Quantum free energy of scalar vibrations on the diamond lattice with two types of bond at T = 1/8

The infinite diamond lattice has sites A and B in each cell (r₁,r₂,r₃). With a bare letter meaning cell 0, the bonds of type 1 are the translates of A–B and A–B(−1,0,0); those of type 2 are the translates of A–B(0,−1,0) and A–B(0,0,−1). Each site has one displacement u, with mass 1. Bonds have energy ½κ(u − u′)², with κ = 2 on type 1 and 1 on type 2. With ħ and Boltzmann's constant 1, bound W, the excess of the quantum over the classical free energy per mode.

Bounds are rounded outwards (lower ones down, upper ones up), and the gaps between them come from the printed numbers.

W is the mean of g = T ln(sinh y/y), y = 4√x, over the eigenvalues x = ω² of D, the matrix of force constants. As a sum of T ln(1 + x/ν²) over Matsubara frequencies ν, g(x) has derivatives of alternating sign. The largest absolute row sum of D is 12, so x ≤ 12.

Summing the squares in a row of Dᵏ gives the diagonal of D²ᵏ.
D²: 6² + 2×2² + 2×1² = 46; D⁴: 46² + 2×24² + 2×12² + 2×4² + 8×2² + 2×1² = 3622; D⁶: 396² + 2×248² + 2×127² + 2×72² + 8×36² + 2×18² + 8×8² + 10×4² + 4×2² + 2×1² = 334156; D⁸: 3622² + 2×2496² + 2×1320² + 2×960² + 8×492² + 2×252² + 8×192² + 10×96² + 4×48² + 2×24² + 16×16² + 8×8² + 16×4² + 2×1² = 33372742.

For k = 0, 1, …, the moments mₖ = ⟨xᵏ⟩ begin 1, 6, 46, 396, 3622, 34356, 334156, 3313176. The means of (12 − x)xᵏ begin 6, 26, 156, 1130, 9108, 78116.

A Gauss, Radau or Lobatto rule replaces the spectrum by a few weighted nodes with the same moments up to order K, fixing none, one or both ends of x's range as nodes. The others are the roots of a polynomial that is orthogonal under the weight which vanishes at those ends. The rule integrates a Hermite interpolant of g, whose remainder has one sign, so rules with a node at 0 give lower bounds and the others upper bounds.
K = 1: Lobatto gives (1/2) g(0) + (1/2) g(12), so W ≥ 0.658.
   Gauss gives g(6), so W ≤ 0.853.
K = 2: Radau gives (5/23) g(0) + (18/23) g(23/3), so W ≥ 0.780.
   Radau gives (18/23) g(13/3) + (5/23) g(12) ≈ 0.5394 + 0.2863, so W ≤ 0.826.
K = 3: Lobatto gives (5/36) g(0) + (13/18) g(6) + (5/36) g(12) ≈ 0 + 0.6159 + 0.1829, so W ≥ 0.798.
   Gauss, from the roots of x² − 12x + 26, gives 0.5000 g(6 − √10) + 0.5000 g(6 + √10) ≈ 0.259 + 0.558, so W ≤ 0.817.
K = 4: Radau, from the roots of 65x² − 879x + 2449, gives (165/2449) g(0) + 0.520264 g(3.92579) + 0.412362 g(9.5973) ≈ 0 + 0.33571 + 0.47327, so W ≥ 0.8089.
   Radau, from the roots of 65x² − 681x + 1261, gives 0.412362 g(2.4027) + 0.520264 g(8.0742) + (165/2449) g(12) ≈ 0.18982 + 0.53602 + 0.08872, so W ≤ 0.8146.
K = 5: Lobatto, from the roots of 13x² − 156x + 371, gives (33/742) g(0) + 0.4555 g((78 − √1261)/13) + 0.45553 g((78 + √1261)/13) + (33/742) g(12) ≈ 0 + 0.2596 + 0.4929 + 0.0586, so W ≥ 0.8111.
   Gauss, from the roots of 5x³ − 90x² + 457x − 582, gives 0.3012 g((30 − √415)/5) + (33/83) g(6) + 0.3012 g((30 + √415)/5) ≈ 0.1184 + 0.3391 + 0.3562, so W ≤ 0.8137.
K = 6: Radau, from the roots of 3201x³ − 65249x² + 395766x − 660109, gives 0.02935 g(0) + 0.38362 g(2.7375) + 0.3659 g(7.236) + 0.22115 g(10.410) ≈ 0 + 0.19350 + 0.35176 + 0.26690, so W ≥ 0.8121.
   Radau, from the roots of 3201x³ − 49987x² + 212622x − 224555, gives 0.22115 g(1.5899) + 0.36588 g(4.7637) + 0.38362 g(9.2625) + 0.029345 g(12) ≈ 0.07553 + 0.26848 + 0.43068 + 0.03864, so W ≤ 0.8134.

Gaps are relative to the last row's midpoint, W ≈ 0.813, and some odd K are skipped.
K | W ≥ | W ≤ | gap/W
6 | 0.8121 | 0.8134 | 0.16%
7 | 0.81252 | 0.81314 | 0.076%
8 | 0.81276 | 0.81307 | 0.038%
10 | 0.812906 | 0.812996 | 0.011%
12 | 0.812945 | 0.812974 | 0.0036%
14 | 0.8129578 | 0.8129671 | 0.0011%
16 | 0.8129615 | 0.8129647 | 0.00039%
These rules and 16 exact moments took 0.1 s. The Wigner–Kirkwood series begins 2 − 368/45 + 22528/315 − 3708928/4725 ≈ −719.6, with growing terms. At K = 8, knowing only x ≤ 24 gives W ≤ 0.81311, and having no ceiling W ≤ 0.81314, which multiply the gap by 1.1 and 1.2.

Doubling the mass of every B changes the moments to 1, 9/2, 55/2, 189, 1360, …, and K = 16 then gives 0.6642920 ≤ W′ ≤ 0.6642930. The reduced isotopic partition-function ratio r per B has ln r = 2(W − W′)/T, so 2.378696 ≤ ln r ≤ 2.378764, where Bigeleisen and Mayer's first-order formula gives 8.00.